# A lower bound that keeps the on-site repulsion, by freezing one spin at a time: one C–S σ bond and one S–H σ bond of methanethiol with its H3–C–S–H6 dihedral at 0°

Methanethiol (CH₄S, SMILES CS), turned about its C–S bond so that the dihedral H3–C–S–H6 is 0° (from 61°). Bond lengths in Å: C–S 1.82; S–H6 1.33. We keep 4 electrons in 4 atom-centred combinations of RHF/6-31G* orbitals, and freeze the other 22. They are 1 = sp(S→H6), 2 = s(H6), 3 = sp(C→S), 4 = sp(S→C). Only the Coulomb integrals (pp|qq) and the larger exchange integrals (pq|pq) are kept, and the mean field of the others is included in h.

H = Σ h_pq E_pq + ½ Σ (pq|rs) (E_pq E_rs − δ_qr E_ps), where E_pq = a†_p↑ a_q↑ + a†_p↓ a_q↓. It is defined by these rounded integrals, in units of 10 millihartree, with h_pq = h_qp and (pq|rs) = (qp|rs) = (rs|pq). Any others are zero.
h11 = −170, h22 = −152, h33 = −150, h44 = −169, h12 = −33, h13 = −7, h14 = −6, h23 = −1, h24 = −6, h34 = −31
(11|11) = 61, (11|22) = 43, (11|33) = 31, (11|44) = 49, (22|22) = 79, (22|33) = 24, (22|44) = 33, (33|33) = 74, (33|44) = 41, (44|44) = 59
(14|14) = 5

Proved bounds are rounded outwards, gaps and percentages come from the printed bounds, and a number after “at most” is rounded up. Means, estimates and other approximate numbers below are rounded one at a time, so a list of them can miss its exact total in the last digit, and one that shows as zero may just be small.

The aim is to bound the lowest energy E of 4 electrons from below, by an argument whose matrices have only one row for each orbital. Write n1 = E_11, T12 = E_12 + E_21 and so on, and |A|² = A†A.

## A trial state

For an upper bound use a Gutzwiller state ψ. Start from the determinant with these molecular orbitals, given as unnormalized combinations of orbitals 1 to 4:
two electrons in each of (44, 50, −1, 1) and (2, −2, 50, 41)
Expand it in occupations of the original orbitals, and multiply each term by g_p for every doubly occupied p, with g = (1, 0.65, 0.65, 1).
Summing exactly over its 36 determinants gives, for the occupations and the main hops,
⟨n1⟩ ≈ 1.07, ⟨n2⟩ ≈ 0.93, ⟨n3⟩ ≈ 0.99, ⟨n4⟩ ≈ 1.01, ⟨T12⟩ ≈ 1.95, ⟨T13⟩ ≈ 0.04, ⟨T14⟩ ≈ 0.13, ⟨T24⟩ ≈ −0.05, ⟨T34⟩ ≈ 1.95
The one-electron part of H has the mean −767.75 and the repulsion 240.38, both rounded up, so E ≤ −527.37.

## Dropping the fluctuations

Measure the charges from round values near their means, δn = n − (1.1, 0.9, 1, 1), and let W = ½ Σ (pp|qq) δn_p δn_q, summed over all p and q. Each exchange integral contributes ½ (pq|pq)(T_pq² − n_p − n_q) to H. Centre its square in the same way, and let
X = 2.5(T14 − 0.1)²
Then
H − W − X = −358.295 − 17.2 n1 − 16.1 n2 − 16.3 n3 − 17.4 n4 − 33 T12 − 7 T13 − 5.5 T14 − T23 − 6 T24 − 31 T34
Call the matrix of this one-electron operator F. Its eigenvalues, rounded down and checked exactly, are −58.65, −39.03, 11.86 and 18.79. The Coulomb matrix (pp|qq) is positive definite, so dropping W and X and filling the lowest levels gives Onsager's bound, E ≥ −358.295 − 2·58.65 − 2·39.03 = −553.655.

That is about 26.29 below the upper bound, and ⟨W⟩ in ψ accounts for 20.72 of it, because hopping keeps the charges fluctuating:
⟨δn1²⟩ ≈ 0.39, ⟨δn2²⟩ ≈ 0.39, ⟨δn3²⟩ ≈ 0.39, ⟨δn4²⟩ ≈ 0.40

## How much on-site repulsion can be kept

The next argument can handle on-site terms ½ u_p δn_p², so take as much of them out of W as leaves the rest a sum of squares. Then Σ u_p c_p² can't exceed Σ (pp|qq) c_p c_q for any charges c that add up to zero. The tightest limits from moving one charge between two orbitals, along with the tightest for each orbital, are
u1 + u2 ≤ 54, u1 + u4 ≤ 22, u3 + u4 ≤ 51
W is smallest on a pattern of charges near c = (−4, 1, −1, 4), which gives the limit 16 u1 + u2 + u3 + 16 u4 ≤ 297.
Each unit of u_p gains about ½ ⟨δn_p²⟩, and the estimates here use unrounded values. Equal values can go up to about 8.7, for an estimated gain of 6.9. By this estimate, it is better to spend where the fluctuation is largest for its coefficient in these limits. Within the limits from every possible c, we maximize a weighted sum of the √(u_p + ū), where ū is the limit for equal values. We try weighting by the fluctuations, and then by how fast each u_p raises the next argument's bound, and keep the u with the higher bound. Tuning numerically gives
u = (4, 39, 37, 3), with an estimated gain of 16.4.
With these values, the rest of W is smallest on a pattern of charges near c = (−3, 2, −2, 3), which gives the limit 9 u1 + 4 u2 + 4 u3 + 9 u4 ≤ 378.
The δn add up to zero, so eliminate δn4 from W′ = W − ½ Σ u_p δn_p² and complete the square in each of the others in turn. The weights are about 7.5, 5.4 and 1.1, all positive, so W′ ≥ 0, and dropping it leaves a Hubbard model.

## Freezing one spin at a time

Let z_p = n_p − 1 and s_pσ = 2 a†_pσ a_pσ − 1, which is ±1. Then ½ u_p z_p² = Δ_p (1 + s_p↑ s_p↓), with Δ = u/4. Following Langer and Mattis, give half of this interaction to each spin. The up electrons then move in a potential ±Δ_p that the down electrons set:
K↑ = Σ M_pq (a†_p↑ a_q↑ − ½ δ_pq), with M_pq = f_pq + δ_pq Δ_p s_p↓,
and likewise for K↓. Off the diagonal, f = F. On it, f_pp = F_pp − u_p z̄_p − μ − v_p, where z̄ = z − δn is roughly the mean of z, and μ is a chemical potential, which is tuned, and usually puts zero between the filled and empty eigenvalues of f, or near a half-filled one. The terms v_p z_p are held back to cancel ones that the squares will produce, so v is adjusted to match those, both before and after the squares are rounded. Take
Δ = (1, 9.75, 9.25, 0.75)
z̄ = (0.1, −0.1, 0, 0)
μ = −15
v = (−0.1, 0.5, −0.1, 0)
Then f has the diagonal (−2.5, 2.3, −1.2, −2.4). The constant gains tr F + Σ Δ + ½ Σ u z̄² + μ Σ z, and becomes −358.295 − 67 + 20.75 + 0.215 = −404.33. So
H ≥ K↑ + K↓ − 404.33 − 0.1 z1 + 0.5 z2 − 0.1 z3

For two vectors χ and φ, let C = Σ χ_p a_p↑ and B = Σ (Mφ)_p a_p↑. The s_p↓ commute with every a_q↑, so B†B + BB† is just |Mφ|², and the terms with six fermion operators cancel between these two squares:
|wC + B|² + |wC† − B†|² = w² |χ|² + |Mφ|² + w ([C†, B] + [B†, C])
If the χ and φ run over dual bases, the commutators add up to 4K↑. Since s² = 1, |Mφ|² = φ·Qφ + 2 Σ Δ_p φ_p (fφ)_p s_p↓, where Q = f² + Δ². So, dividing by 4w and adding the two spins,
K↑ + K↓ ≥ −Σ (w |χ|² + φ·Qφ/w)/2 − Σ r_p z_p, with r_p = Δ_p Σ φ_p (fφ)_p/w,
where the unlabelled sums run over the basis, and each member has its own w > 0. Call the first sum the cost. The lower triangle of Q, rounded, is
1: 1176
2: 47, 1226
3: 229, 416, 1098
4: 442, 213, 156, 1034

## Choosing the basis

The simplest choice makes χ = φ each orbital in turn, with w = √Q_pp. The cost is then about 34.3 + 35.0 + 33.1 + 32.1 = 134.5, which would give about −538.8 if the terms in z still cancelled. That wastes the off-diagonal part of Q. Replacing the basis vector φ⁽ᵏ⁾ by φ⁽ᵏ⁾ − x φ⁽ʲ⁾, and χ⁽ʲ⁾ by χ⁽ʲ⁾ + x χ⁽ᵏ⁾, keeps the bases dual. To second order it is best at x = Q_jk/(w_j (w_j + w_k)), where it gains Q_jk²/(2 w_j w_k (w_j + w_k)). These are the pairs with a Q_jk that is not rounded to zero, or the twelve largest if there are more, worked out from the unrounded Q.

| j, k | x | estimated gain |
| --- | --- | --- |
| 1, 2 | 0.02 | 0.01 |
| 1, 3 | 0.10 | 0.34 |
| 1, 4 | 0.19 | 1.33 |
| 2, 3 | 0.17 | 1.09 |
| 2, 4 | 0.09 | 0.30 |
| 3, 4 | 0.07 | 0.18 |

No basis can bring the cost below the trace of √Q, which is about 131.4. That is reached when Σ w χχᵀ = √Q, so take the χ from completing squares in √Q, which to first order gives the x above. We choose the basis before the last adjustment of v, and so with a Q slightly different from the one shown. The dual vectors φ form a triangular matrix. Round it to one decimal, move entries below its diagonal by 0.1 where that lowers the cost, and drop those that gain almost nothing. The χ are then the exact duals of the φ, and are shown rounded. Each w is near √(φ·Qφ/|χ|²), and each cost (w |χ|² + φ·Qφ/w)/2 is rounded up.

| φ | χ | φ·Qφ | w | cost |
| --- | --- | --- | --- | --- |
| (1, 0, 0, 0) | (1, 0, 0.1, 0.2) | 1175.5 | 33 | 35.14 |
| (0, 1, 0, 0) | (0, 1, 0.2, 0.1) | 1226.4 | 34 | 35.89 |
| (−0.1, −0.2, 1, 0) | (0, 0, 1, 0) | 948 | 31 | 30.8 |
| (−0.2, −0.1, 0, 1) | (0, 0, 0, 1) | 875 | 30 | 29.59 |

They give r ≈ (−0.06, 0.53, −0.09, −0.02). Since |z_p| ≤ 1, what is left of Σ (v_p − r_p) z_p is at least −0.1. Hence
E ≥ −404.33 − 35.14 − 35.89 − 30.8 − 29.59 − 0.1 = −535.85
which closes 68% of the gap between Onsager's bound and the upper bound.

## Where the slack is

The lower bound is at most 8.48 below the upper bound. Evaluating each nonnegative part in ψ shows where that slack lies.

| part | slack |
| --- | --- |
| W′, the repulsion that was dropped | 4.36 |
| X, the exchange squares | 2.49 |
| the squares of the first row | 0.59 |
| the squares of the second row | 0.16 |
| the squares of the third row | 0.21 |
| the squares of the fourth row | 0.54 |
| rounding, and the leftover terms in z | 0.11 |
| rounding of the total and of the rows above | 0.02 |

## Result

So −535.85 ≤ E ≤ −527.37 is proved for this Hamiltonian. The window is 8.48 wide (about 85 millihartree). Diagonalizing in floating point gives E ≈ −527.57, which isn't part of the proof.

# The same method for the out-of-plane π electrons of the molecule O=C(B=S)OO

The molecule CHBO₃S (SMILES O=C(B=S)OO, with its heavy atoms numbered from the left). Bond lengths in Å: O1–C 1.21; B–S 1.59. We keep 8 electrons in 6 atom-centred combinations of RHF/6-31G orbitals, and freeze the other 44. They are 1 = p(O1), 2 = p(C), 3 = p(B), 4 = p(S), 5 = p(O5), 6 = p(O6). Only the Coulomb integrals (pp|qq) are kept, and the mean field of the others is included in h.

H = Σ h_pq E_pq + ½ Σ (pq|rs) (E_pq E_rs − δ_qr E_ps), where E_pq = a†_p↑ a_q↑ + a†_p↓ a_q↓. It is defined by these rounded integrals, in units of 10 millihartree, with h_pq = h_qp and (pq|rs) = (qp|rs) = (rs|pq). Any others are zero.
h11 = −235, h22 = −239, h33 = −174, h44 = −155, h55 = −289, h66 = −268, h12 = −17, h13 = 2, h15 = 2, h16 = −1, h23 = −11, h24 = 2, h25 = −13, h34 = −12, h56 = −9
(11|11) = 82, (11|22) = 37, (11|33) = 20, (11|44) = 13, (11|55) = 23, (11|66) = 20, (22|22) = 67, (22|33) = 29, (22|44) = 16, (22|55) = 35, (22|66) = 22, (33|33) = 52, (33|44) = 28, (33|55) = 21, (33|66) = 14, (44|44) = 50, (44|55) = 13, (44|66) = 10, (55|55) = 82, (55|66) = 34, (66|66) = 80

The aim is to bound the lowest energy E of 8 electrons from below, by an argument whose matrices have only one row for each orbital.

## A trial state

For an upper bound use a Gutzwiller state ψ. Start from the determinant with these molecular orbitals, given as unnormalized combinations of orbitals 1 to 6:
two electrons in each of (−5, 10, 1, −1, 50, 0), (50, 22, 3, −1, 0, 0), (2, −3, −1, 1, 1, 50) and (−2, 4, 19, 50, 0, 0)
Expand it in occupations of the original orbitals, and multiply each term by g_p for every doubly occupied p, with g = (0.45, 0.9, 0.95, 0.5, 0.6, 0.9).
Summing exactly over its 225 determinants gives, for the occupations and the main hops,
⟨n1⟩ ≈ 1.33, ⟨n2⟩ ≈ 0.85, ⟨n3⟩ ≈ 0.58, ⟨n4⟩ ≈ 1.41, ⟨n5⟩ ≈ 1.84, ⟨n6⟩ ≈ 1.99, ⟨T12⟩ ≈ 1.61, ⟨T23⟩ ≈ 0.35, ⟨T25⟩ ≈ 0.85, ⟨T34⟩ ≈ 1.70, ⟨T56⟩ ≈ 0.08
The one-electron part of H has the mean −1963.968 and the repulsion 751.722, both rounded up, so E ≤ −1212.24.

## Dropping the fluctuations

Measure the charges from round values near their means, δn = n − (1.3, 0.9, 0.6, 1.4, 1.8, 2), and let W = ½ Σ (pp|qq) δn_p δn_q, summed over all p and q. Then
H − W = −1014.275 − 24.5 n1 − 17.3 n2 − 11.7 n3 − 18.5 n4 − 22.2 n5 − 18.6 n6 − 17 T12 + 2 T13 + 2 T15 − T16 − 11 T23 + 2 T24 − 13 T25 − 12 T34 − 9 T56
Its eigenvalues, rounded down and checked exactly, are −43.21, −28.99, −27.92, −15.44, −6.5 and 9.23. The Coulomb matrix (pp|qq) is positive definite, so dropping W and filling the lowest levels gives Onsager's bound, E ≥ −1014.275 − 2·43.21 − 2·28.99 − 2·27.92 − 2·15.44 = −1245.395.

That is about 33.16 below the upper bound, and ⟨W⟩ in ψ accounts for 24.33 of it, because hopping keeps the charges fluctuating:
⟨δn1²⟩ ≈ 0.30, ⟨δn2²⟩ ≈ 0.37, ⟨δn3²⟩ ≈ 0.32, ⟨δn4²⟩ ≈ 0.31, ⟨δn5²⟩ ≈ 0.14, ⟨δn6²⟩ ≈ 0.01

## How much on-site repulsion can be kept

The next argument can handle on-site terms ½ u_p δn_p², so take as much of them out of W as leaves the rest a sum of squares. Then Σ u_p c_p² can't exceed Σ (pp|qq) c_p c_q for any charges c that add up to zero. The tightest limits from moving one charge between two orbitals, along with the tightest for each orbital, are
u1 + u2 ≤ 75, u2 + u3 ≤ 61, u2 + u4 ≤ 85, u2 + u5 ≤ 79, u3 + u4 ≤ 46, u5 + u6 ≤ 94
W is smallest on a pattern of charges near c = (0, −1, 3, −2, 0, 0), which gives the limit u2 + 9 u3 + 4 u4 ≤ 289.
Equal values can go up to about 20.3, for an estimated gain of 14.8. Tuning numerically gives
u = (55, 11, 21, 19, 53, 0), with an estimated gain of 20.5.
With these values, the rest of W is smallest on a pattern of charges near c = (1, −1, 1, −1, 0, 0), which gives the limit u1 + u2 + u3 + u4 ≤ 109.
The δn add up to zero, so eliminate δn6 from W′ = W − ½ Σ u_p δn_p² and complete the square in each of the others in turn. The weights are about 34, 4.0, 8.9, 0.64 and 0.75, all positive, so W′ ≥ 0, and dropping it leaves a Hubbard model.

## Freezing one spin at a time

Take
Δ = (13.75, 2.75, 5.25, 4.75, 13.25, 0)
z̄ = (0.3, −0.1, −0.4, 0.4, 0.8, 1)
μ = −14
v = (−7, 0.1, 2.4, −2.6, −10.8, 0)
Then f has the diagonal (−20, −2.3, 8.3, −9.5, −39.8, −4.6). The constant gains tr F + Σ Δ + ½ Σ u z̄² + μ Σ z, and becomes −1014.275 − 112.8 + 39.75 + 22.69 − 28 = −1092.635. So
H ≥ K↑ + K↓ − 1092.635 − 7 z1 + 0.1 z2 + 2.4 z3 − 2.6 z4 − 10.8 z5

The lower triangle of Q, rounded, is
1: 887
2: 331, 596
3: 164, −124, 365
4: −58, 108, −8, 261
5: 110, 513, 147, −26, 2014
6: 7, 134, −2, 0, 398, 103

## Choosing the basis

The simplest choice makes χ = φ each orbital in turn, with w = √Q_pp. The cost is then about 29.8 + 24.4 + 19.1 + 16.1 + 44.9 + 10.2 = 144.5, which would give about −1237.1 if the terms in z still cancelled. That wastes the off-diagonal part of Q. These are the pairs with a Q_jk that is not rounded to zero, or the twelve largest if there are more, worked out from the unrounded Q.

| j, k | x | estimated gain |
| --- | --- | --- |
| 1, 2 | 0.21 | 1.39 |
| 1, 3 | 0.11 | 0.48 |
| 1, 4 | −0.04 | 0.08 |
| 1, 5 | 0.05 | 0.06 |
| 2, 3 | −0.12 | 0.38 |
| 2, 4 | 0.11 | 0.37 |
| 2, 5 | 0.30 | 1.74 |
| 2, 6 | 0.16 | 1.05 |
| 3, 4 | −0.01 | 0.00 |
| 3, 5 | 0.12 | 0.20 |
| 4, 5 | −0.03 | 0.01 |
| 5, 6 | 0.16 | 3.15 |

No basis can bring the cost below the trace of √Q, which is about 132.4. That is reached when Σ w χχᵀ = √Q, so take the χ from completing squares in √Q, which to first order gives the x above.

| φ | χ | φ·Qφ | w | cost |
| --- | --- | --- | --- | --- |
| (1, 0, 0, 0, 0, 0) | (1, 0.2, 0.14, −0.112, 0.01, −0.012) | 887 | 29 | 30.85 |
| (−0.2, 1, 0, 0, 0, 0) | (0, 1, −0.3, 0.24, 0.408, 0.112) | 499 | 19 | 25.74 |
| (−0.2, 0.3, 1, 0, 0, 0) | (0, 0, 1, 0.2, 0.34, −0.03) | 275 | 15 | 17.85 |
| (0.2, −0.3, −0.2, 1, 0, 0) | (0, 0, 0, 1, −0.3, −0.06) | 211.6 | 14 | 15.22 |
| (0.2, −0.6, −0.4, 0.3, 1, 0) | (0, 0, 0, 0, 1, 0.2) | 1431.2 | 37 | 38.59 |
| (0, 0, 0.1, 0, −0.2, 1) | (0, 0, 0, 0, 0, 1) | 22 | 4.7 | 4.7 |

They give r ≈ (−7.079, 0.062, 2.445, −2.584, −10.730, 0.000). Since |z_p| ≤ 1, what is left of Σ (v_p − r_p) z_p is at least −0.25. Hence
E ≥ −1092.635 − 30.85 − 25.74 − 17.85 − 15.22 − 38.59 − 4.7 − 0.25 = −1225.835
which closes 59% of the gap between Onsager's bound and the upper bound.

## Where the slack is

The lower bound is at most 13.60 below the upper bound.

| part | slack |
| --- | --- |
| W′, the repulsion that was dropped | 3.87 |
| the squares of the first row | 2.18 |
| the squares of the second row | 0.49 |
| the squares of the third row | 1.19 |
| the squares of the fourth row | 0.88 |
| the squares of the fifth row | 2.76 |
| the squares of the sixth row | 1.94 |
| rounding, and the leftover terms in z | 0.27 |
| rounding of the total and of the rows above | 0.02 |

## Result

So, rounding outwards, −1225.84 ≤ E ≤ −1212.24 is proved for this Hamiltonian. The window is 13.60 wide (about 136 millihartree). Diagonalizing in floating point gives E ≈ −1212.47, which isn't part of the proof.